A moment bootstrap for the Hubbard model with correlated hopping on the diamond lattice at n = 1

Spin-½ electrons move on an infinite three-dimensional lattice with sites A and B in each cell. Each cell's bonds, with the far end's cell offset in brackets, are A–B, B–A(1,0,0), B–A(0,1,0), B–A(0,0,1). Each site has four bonds.

  H = Σ_bonds [−t T_ij + κ(X_ij + X_ji)] + Σ_sites U d_i,

with T_ij = Σ_σ (c†_iσ c_jσ + h.c.), n_i = n_i↑ + n_i↓, d_i = n_i↑ n_i↓ and X_ij = Σ_σ (c†_iσ c_jσ + h.c.) n_i,−σ. Here t = 1, κ = 0.8 and U = 2. There is n = 1 electron per site, and e is the ground-state energy per site. Which families of operators raise the lower bound on e most?

Bounds on e are rounded outwards (lower ones down, upper ones up), and a tiny safety margin can shift even round values. Gaps and percentages come from the rounded bounds.

For any operators O_a, the matrix ⟨O_a† O_b⟩ is positive semidefinite. The expectation values (moments) of a ground state averaged over the symmetries of H obey this. So the least energy of all symmetric moments that do, and that have the given density, is a lower bound, which a sum of squares certifies. Sites are named by position, so B100 is site B of cell (1,0,0). The equation of motion
  [c↑(A111), H] = −[c↑(B011) + c↑(B101) + c↑(B110) + c↑(B111)] + 0.8 n↓(B011) c↑(B011) + 0.8 n↓(B101) c↑(B101) + 0.8 n↓(B110) c↑(B110) + 2 n↓(A111) c↑(A111) + 0.8 n↓(B111) c↑(B111) + 0.8 [c†↓(B011) + c†↓(B101) + c†↓(B110) + c†↓(B111)] c↓(A111) c↑(A111) + 0.4 n(A111) [c↑(B011) + c↑(B101) + c↑(B110) + c↑(B111)] − 0.8(S(A111)·σ [c(B011) + c(B101) + c(B110) + c(B111)])↑
suggests which O to try, with S_i the spin at i and σ the Pauli matrices.

Positive density matrices on single bonds, kept throughout, give e ≥ −1.1001. At that optimum the amplitudes g = ⟨c†_i↑ c_j↑⟩ around a site have Σg² = 4 × 0.000² ≈ 0.000, within Pauli's limit ⟨n↑⟩(1 − ⟨n↑⟩) = 0.500 × 0.500 ≈ 0.250. Operators are taken from windows: those of radius 0 to 2, counted in bonds, around the sites A000 B000 A001 A010 hold 4, 14 and 38 sites. Taking as O every c_i and c†_i in the largest window gains nothing at this precision. That optimum has Σg² = 4 × 0.000² ≈ 0.000. The site is empty, spin up, spin down or doubly occupied with probabilities 0.250, 0.250, 0.250 and 0.250, for which Cauchy–Schwarz allows 0.250(√0.250 + √0.250)² ≈ 0.250. Adding b_iσ = (2n_i,−σ − 1)c_iσ gives −1.0426. With windows of radius 0, 1 and 2 this bound is −1.1001, −1.0666 and −1.0426.

Upper bounds come from trial states. Uncorrelated sites, filled at random so as to minimize just the on-site terms, have energy 0. A Hartree–Fock state in a doubled cell (local spins up to 0.36, a net spin of 0.35 per site, densities that differ by up to 0.50 on equivalent sites) gives e ≤ −0.2438. Separate rods holding 3/4 of the bonds, in matrix-product states of bond dimension 50, give e ≤ −0.2165. A gap is the distance from a lower bound to −0.2438, relative to the energy 0.2438 gained over the uncorrelated sites.

Each round now tries every remaining family and keeps the best. One-site operators fill the window of radius 2, and the others that of radius 1, which has 13 bonds. Here a pair i, j is a bond; a triple i, j, k is any three connected sites; ñ_i = n_i − 1. Adjoints and all spin components are included. The 4-site ρ is the density matrix of the sites A000 B000 A001 A010. A ground state also has ⟨[H, O]⟩ = 0, which is tried for number-conserving O of low degree whose equation needs no new moments. Trials above a size limit were skipped. Each entry is the rise of the rounded lower bound, in percent of the distance 0.7988 from −1.0426 to the upper bound, and 0 stands for anything under 0.05.
family | new moments at first | round 1 | round 2 | round 3 | round 4 | round 5
{n_i, n_i², S_i, c†_i c_j} | 132 | 21.7 | 0 | 0 | 0 | 0
{c_i c_i, c_i c_j} | 43 | 0 | 0 | 0 | 0 | 0
ñ_i c_j | 78 | 33.4 | 3.6 | 2.1 | kept | kept
S_i c_j | 96 | 49.6 | kept | kept | kept | kept
c†_i c_j c_j | 78 | 17.2 | 3.3 | 1.2 | 3.4 | kept
ñ_i ñ_j | 8 | 0 | 0 | 0 | 0 | 0
S_i b_j | 96 | 37.3 | 6.0 | kept | kept | kept
c†_i c_j c_k | 824 | 0.3 | 2.3 | not tried | not tried | not tried
ñ_i ñ_j c_k | 384 | 0 | 0 | 0 | 0.1 | 0.1
c_i c_j c_k | 107 | 0 | 0 | 0 | 0 | 0
4-site ρ | 195 | 49.6 | 3.5 | 1.1 | 2.5 | 2.0
⟨[H, O]⟩ = 0 | 0 | no equations | no equations | no equations | no equations | 0
Once ñ_i c_j is in, the gain from c†_i c_j c_j grows from 1.2% to 3.4%. Once S_i c_j is in, the gain from c†_i c_j c_k grows from 0.3% to 2.3%. Most of what 4-site ρ offered in round 1 is also supplied by S_i c_j. Most of what S_i b_j offered in round 1 is also supplied by S_i c_j.

In the ladder each row adds to those above it. The last columns are some uncertified means at one optimum. Sums and limits use their unrounded values.
added | moments | largest matrix | seconds for this solve alone | lower bound | gap | d_i | T_ij | X_ij | S_i·S_j | Σg² | its Cauchy–Schwarz limit
bonds only | 10 | 4 | <0.1 | −1.1001 | 351% | 0.250 | 0.000 | −0.500 | 0.000 | 0.000 | 0.250
c_i | 25 | 38 | <0.1 | −1.1001 | 351% | 0.250 | 0.000 | −0.500 | 0.000 | 0.000 | 0.250
b_i | 58 | 76 | 0.2 | −1.0426 | 328% | 0.236 | 0.135 | −0.389 | −0.053 | 0.005 | 0.249
S_i c_j | 154 | 102 | 0.5 | −0.6460 | 165% | 0.203 | 0.238 | −0.180 | −0.055 | 0.014 | 0.241
S_i b_j | 299 | 128 | 1 | −0.5977 | 145% | 0.193 | 0.163 | −0.206 | −0.044 | 0.007 | 0.237
ñ_i c_j | 430 | 154 | 2 | −0.5810 | 138% | 0.192 | 0.141 | −0.214 | −0.035 | 0.005 | 0.237
c†_i c_j c_j | 587 | 180 | 3 | −0.5542 | 127% | 0.182 | 0.155 | −0.190 | −0.037 | 0.006 | 0.232
4-site ρ | 751 | 180 | 5 | −0.5381 | 121% | 0.182 | 0.162 | −0.181 | −0.050 | 0.007 | 0.232

From the bound −0.5381 after round 5, leaving out c_i costs 0.0796; S_i c_j costs 0.0777; b_i costs 0.0757; c†_i c_j c_j costs 0.0230; 4-site ρ costs 0.0161; S_i b_j costs 0.0152; ñ_i c_j costs 0.0133.

The gap 0.2943 of the best bound splits among the terms of H by the difference of their uncertified means:
term | coefficient per site | mean in the bound | in the best trial state | part of the gap
d_i | 2 | 0.182 | 0.146 | −0.072
T_ij | −2 | 0.162 | 0.011 | 0.302
X_ij | 3.2 | −0.181 | −0.161 | 0.064

Result: −0.5381 ≤ e ≤ −0.2438, a gap of 121%.